The hyperfine ground state of an organic triplet with 11 nuclei

A spin 1, S₁, has H = Σ A S₁·I (model values, MHz) with 4 × ¹H (I = 1/2, A = 40), 4 × ¹³C (I = 1/2, A = 24), 1 × ¹H (I = 1/2, A = 2) and 2 × ¹⁴N (I = 1, A = −10). Bound the lowest energy E₀.

Bounds are rounded outwards (lower ones down, upper ones up), term by term in the sums for δ. Errors come from the printed bounds.

E₀ is at least the sum of the minima of H's parts, and for spins a ≤ b a dot product lies between −a(b+1) and ab. Nucleus by nucleus, E₀ ≥ −4×40×(1/2)×(1 + 1) − 4×24×(1/2)×(1 + 1) − 2×(1/2)×(1 + 1) − 2×10×1×1 = −278.

Call the groups' total spins S₂ to S₅. A star of bonds has no sign problem, so by Perron–Frobenius the ground state has each at its largest size, K = 4×1/2 = 2 for S₂, 4×1/2 = 2 for S₃, 1/2 for S₄ and 2×1 = 2 for S₅. Lieb–Mattis gives its total spin, S = |2 + 2 + 1/2 − 2 − 1| = 3/2. The collinear state gives E₀ ≤ −1×(40×2 + 24×2 + 2×1/2 + 10×2) = −149, and group by group E₀ ≥ −40×1×(2 + 1) − 24×1×(2 + 1) − 2×(1/2)×(1 + 1) − 10×1×2 = −214.

Slice the couplings into nested layers, each with one coupling to a sum of spins S(…):
  16 S₁·S₂ ≥ −16×1×(2 + 1) = −48
  22 S₁·S(2,3) ≥ −22×1×(4 + 1) = −110
  2 S₁·S(2,3,4) ≥ −2×1×(9/2 + 1) = −11
  −10 S₁·S₅ ≥ −10×1×2 = −20
So E₀ ≥ −189.

The negative couplings give at least −20, and the positive ones can be treated better. Split S₁ into 2 spins 1/2, and minimize each alone. For spin 1/2 and A > 0 the ground state has every group up and the central spin down, mixed with single flip-flops. Its energy is −ΣAK/2 − δ, where the secular equation reads δ = Σ A²K/(2ΣAK + 2δ − A). Here 2ΣAK = 258 and A²K = 40²×2 = 3200, 24²×2 = 1152, 2²×1/2 = 2. The right side falls with δ, so upper and lower bounds alternate, starting from half the largest A:
  δ ≤ 20 gives δ ≥ 3200/258 + 1152/274 + 2/296 ≥ 12.4 + 4.2 + 0.006 = 16.606
  δ ≥ 16.606 gives δ ≤ 3200/251.212 + 1152/267.212 + 2/289.212 ≤ 12.74 + 4.32 + 0.007 = 17.067
  δ ≤ 17.067 gives δ ≥ 3200/252.134 + 1152/268.134 + 2/290.134 ≥ 12.691 + 4.296 + 0.006 = 16.993
  δ ≥ 16.993 gives δ ≤ 3200/251.986 + 1152/267.986 + 2/289.986 ≤ 12.7 + 4.299 + 0.007 = 17.006
So E₀ ≥ −20 − 2×(258/4 + 17.006) = −183.012.

From above, couple spins of sizes a and b to c (a ⊗ b → c), step by step. In a coupled state Sᵢ acts as gᵢS(X) (projection theorem), with g = 1 at first. Joining X to Y adds the energy G times the product S(X)·S(Y), where G = Σ A gᵢgⱼ over the bonds between them:
  Align S(1,5) to 3: g = 1/3 for spin 1 and 2/3 for spin 2, inner bonds −10×2 = −20.
  Align S(2,3) to 4: g = 1/2.
  S(1,5) with S(2,3), 3 ⊗ 4 → 1: product (2 − 12 − 20)/2 = −15, G = 40×(1/3)×(1/2) + 24×(1/3)×(1/2) = 32/3, energy −160; g scales by (12 − 15)/2 = −3/2 and 5/2.
  S(1,2,3,5) with S₄, 1 ⊗ 1/2 → 3/2: product (3.75 − 2 − 0.75)/2 = 0.5, G = 2×(−1/2) = −1, energy −0.5.
So E₀ ≤ −20 − 160 − 0.5 = −180.5, with S = 3/2.

Diagonalizing 95 states certifies −182.23 ≤ E₀ ≤ −182.22 MHz. Measured from the upper end, and relative to the 33.22 that it gains below the collinear state, the errors are 288% for nuclei, 95.7% for groups, 20% for layers, 2.4% for δ and 5.2% for the coupled state. At total Sᶻ = 3/2, ⟨Sᶻ⟩ ≈ −0.529 for S₁, 1.267 for S₂, 1.387 for S₃, 0.486 for S₄ and −1.110 for S₅, which add up to it apart from rounding.